Temple and Lehmann bounds for the logarithmic potential for bottom–charm mesons in the s wave

In the continuum in three dimensions, H = −0.4∇² + V(r), in GeV and GeV⁻¹, for a reduced mass of 1.25, with V(r) = 0.75 ln r. Bound the lowest level E with ℓ = 0, using N-term polynomials in r times r e^(−r) or in r² times r e^(−0.3r²) as reduced radial functions. Errors are relative to the kinetic energy.

Bounds are rounded outwards (lower ones down, upper ones up), and Temple's parameter ρ is rounded down. Errors and the gap come from the printed numbers.

Temple's bound, E ≥ ⟨H⟩ − σ²/(ρ − ⟨H⟩) with σ² = ⟨H²⟩ − ⟨H⟩², follows from (H − E)(H − ρ) ≥ 0. It needs a ρ above ⟨H⟩ and no higher than the rest of this sector's spectrum. Interval arithmetic shows V ≥ 1.2954 − 1.552/r. That Coulomb potential, a constant plus 0.4[−b/r] with b = 3.88, adds 0.4[−b²/(2n + 2)²] to that constant for n nodes. It therefore has its second level at 1.2954 + 0.4[−(3.88/4)²] ≈ 0.9190, so take ρ = 0.91. For reference, node counting gives 0.547520953 < E < 0.547520954, with a kinetic energy near 0.375. The tables give the N-term Ritz upper bound, that state's variance and Temple bound, and Lehmann's lower bound. Brackets give errors from the middle of the node count's interval.

For u = r e^(−r), Hu/u = 0.8/r − 0.4 + 0.75 ln r. ⟨1/r⟩ = 1 and ⟨ln r⟩ ≈ 0.229637, so ⟨H⟩ ≈ 0.572228. The square is 0.64/r² − 0.64/r + 0.16 + 0.5625 ln²(r) + 1.2 ln(r)/r − 0.6 ln r, so ⟨H²⟩ ≈ 1.2800000 − 0.6400000 + 0.1600000 + 0.2518129 − 0.3244354 − 0.1377823 ≈ 0.589595 and σ² ≈ 0.26215. Temple subtracts 0.26215/0.33777 ≈ 0.7761.
With u normalized and ru added, the matrices of 1, H and H² are S ≈ [[1, 1.5], [1.5, 3]], H ≈ [[0.572228, 0.833342], [0.833342, 2.22918]] and G ≈ [[0.589595, 0.175781], [0.175781, 2.25657]]. From the unrounded entries, Ritz's equation is λ² − 1.92779λ + 0.774857 ≈ 0. Lehmann's bound, the best Temple bound in the span, is the root below ρ of det(G − ρH − λ(H − ρS)), here λ² − 6.44018λ + 2.85178 ≈ 0.
N | Ritz | its σ² | its Temple bound | Lehmann
1 | 0.5723 (6.6%) | 0.262 | −0.204 (200%) | −0.204 (200%)
2 | 0.5712 (6.3%) | 0.208 | −0.043 (157%) | 0.478 (19%)
3 | 0.5521 (1.2%) | 0.0324 | 0.461 (23%) | 0.533 (3.9%)
4 | 0.54775 (0.061%) | 0.000934 | 0.5451 (0.65%) | 0.54674 (0.21%)
6 | 0.547535 (0.0037%) | 0.0000970 | 0.54726 (0.070%) | 0.54733 (0.051%)
8 | 0.54752159 (0.00017%) | 0.0001602 | 0.54707 (0.12%) | 0.54735 (0.046%)
At N = 8 (0.1 s), the Ritz state's innermost 1% of probability carries 98% of σ², and its outermost 1% carries under 1%. The node count's ρ = 1.149 would take Lehmann's bound to 0.547435 (0.023%).

For u = r e^(−0.3r²), Hu/u = 0.72 − 0.144r² + 0.75 ln r. ⟨r²⟩ = 5/2 = 2.5 and ⟨ln r⟩ ≈ 0.2736578, so ⟨H⟩ ≈ 0.565243. The square is 0.5184 − 0.20736r² + 0.020736r⁴ + 0.5625 ln²(r) + 1.08 ln r − 0.216r² ln r, so ⟨H²⟩ ≈ 0.518400 − 0.518400 + 0.216000 + 0.173581 + 0.295550 − 0.327775 ≈ 0.35736 and σ² ≈ 0.03786. Temple subtracts 0.03786/0.3448 ≈ 0.1098.
Adding r²u gives S ≈ [[1, 2.5], [2.5, 10.4167]], H ≈ [[0.565243, 1.43811], [1.43811, 9.05462]] and G ≈ [[0.357357, 0.933654], [0.933654, 9.80359]]. From the unrounded entries, Ritz's equation is λ² − 1.86049λ + 0.731978 ≈ 0. Lehmann's is λ² − 1.98586λ + 0.697079 ≈ 0.
N | Ritz | its σ² | its Temple bound | Lehmann
1 | 0.566 (4.9%) | 0.0379 | 0.455 (25%) | 0.455 (25%)
2 | 0.5651 (4.7%) | 0.0378 | 0.455 (25%) | 0.455 (25%)
3 | 0.5516 (1.1%) | 0.0184 | 0.500 (13%) | 0.505 (11%)
4 | 0.5507 (0.85%) | 0.0159 | 0.506 (11%) | 0.509 (10%)
6 | 0.5487 (0.31%) | 0.00922 | 0.523 (6.5%) | 0.524 (6.3%)
8 | 0.54807 (0.15%) | 0.00617 | 0.531 (4.4%) | 0.531 (4.4%)
At N = 8 (0.5 s), the Ritz state's innermost 1% of probability carries 54% of σ², and its outermost 1% carries 4%.

With ρ = 0.91, the tables give at best 0.54735 ≤ E ≤ 0.54752159, a gap of 0.046%.